Ground state of a quantum graph with two independent loops and four Dirichlet ends

The wires are AB, AC, AD, AE, CG, DE, DF, DG, FH, CO, EO, FO, GO of length 1. On each, the Hamiltonian is −d²/dx². At an end marked O, ψ = 0. At the vertices A to H, ψ is continuous and its outgoing slopes add up to zero. Bound the lowest level λ₁.

Bounds are rounded outwards (lower ones down, upper ones up), and the tabulated energies are rounded up. Gaps come from the printed bounds.

The total length is 13, and cutting AB or FH would isolate a part from O, so rearrangement onto an interval with one free end gives λ₁ ≥ π²/676 ≥ 0.0146.

The torsion function w solves −w″ = 1. Its vertex values, named after the vertices, obey Σ(own − neighbour's)/ℓ = Σℓ/2, summed over a vertex's wires, of lengths ℓ:

4A − B − C − D − E = 2
−2A + 2B = 1
−2A + 6C − 2G = 3
−A + 4D − E − F − G = 2
−2A − 2D + 6E = 3
−2D + 6F − 2H = 3
−2C − 2D + 6G = 3
−2F + 2H = 1

So (A, B, C, D, E, F, G, H) = (320, 361, 218, 292, 245, 228, 211, 269)/82.

wire | ℓ | w, with x from the first end | maximum | ∫w | ∫w²
AB | 1 | 160/41 + x − x²/2 | 4.402 at B | 4.236 | 17.964
AC | 1 | 160/41 − 61x/82 − x²/2 | 160/41 at A | 3.364 | 11.446
AD | 1 | 160/41 + 13x/82 − x²/2 | 3.915 at x = 13/82 | 3.815 | 14.566
AE | 1 | 160/41 − 17x/41 − x²/2 | 160/41 at A | 3.528 | 12.521
CG | 1 | 109/41 + 17x/41 − x²/2 | 2.744 at x = 17/41 | 2.699 | 7.288
DE | 1 | 146/41 − 3x/41 − x²/2 | 146/41 at D | 3.358 | 11.303
DF | 1 | 146/41 − 23x/82 − x²/2 | 146/41 at D | 3.254 | 10.641
DG | 1 | 146/41 − 20x/41 − x²/2 | 146/41 at D | 3.150 | 10.008
FH | 1 | 114/41 + x − x²/2 | 3.280 at H | 3.114 | 9.718
CO | 1 | 109/41 − 177x/82 − x²/2 | 109/41 at C | 1.413 | 2.586
EO | 1 | 245/82 − 102x/41 − x²/2 | 2.988 at E | 1.577 | 3.233
FO | 1 | 114/41 − 187x/82 − x²/2 | 114/41 at F | 1.474 | 2.817
GO | 1 | 211/82 − 85x/41 − x²/2 | 2.573 at G | 1.370 | 2.430

For a positive function, the least value of −w″/w is a lower bound (Barta), so λ₁ ≥ 1/max w ≥ 0.2271. As a trial state, w gives λ₁ ≤ ∫w/∫w² ≈ 36.352/116.52, at most 0.3120.

Grounding one more vertex (ψ = 0 there) gives a lowest level of at most λ₂. The new torsion function peaks at 2.261 for A, 2.826 for B, 2.894 for C, 47/22 for D, 2.572 for E, 95/26 for F, 3.307 for G and 4.060 for H. With D grounded it has A = 18/11, B = 47/22, C = 15/11, E = 23/22, F = 1, G = 21/22, H = 3/2 and peaks at B, so Barta gives λ₂ ≥ 0.468.

The energy of w is 36.352/116.52 ≈ 0.31198, and its variance is 13/116.52 − 0.31198² ≈ 0.01424. Temple's bound is 0.31198 − 0.01424/(0.468 − 0.31198), so λ₁ ≥ 0.2207, no better than Barta's 0.2271. Each further step solves −v″ = w and replaces w by v. The table gives its energy and variance, and Temple's bound both with λ₂ ≥ 0.468 and with λ₂ ≥ 0.859, which an exact count of levels proves.

step | upper | variance | lower, with 0.468 | with 0.859 | smaller gap/upper | time so far
1 | 0.3120 | 0.01424 | 0.2207 | 0.2859 | 8.4% | <1 ms
2 | 0.30861 | 0.00015 | 0.30766 | 0.30833 | 0.091% | 2 ms
3 | 0.3084581 | 9.45×10⁻⁶ | 0.308398 | 0.308440 | 0.0059% | 4 ms
4 | 0.3084458 | 9.2×10⁻⁷ | 0.3084400 | 0.3084441 | 0.00055% | 5 ms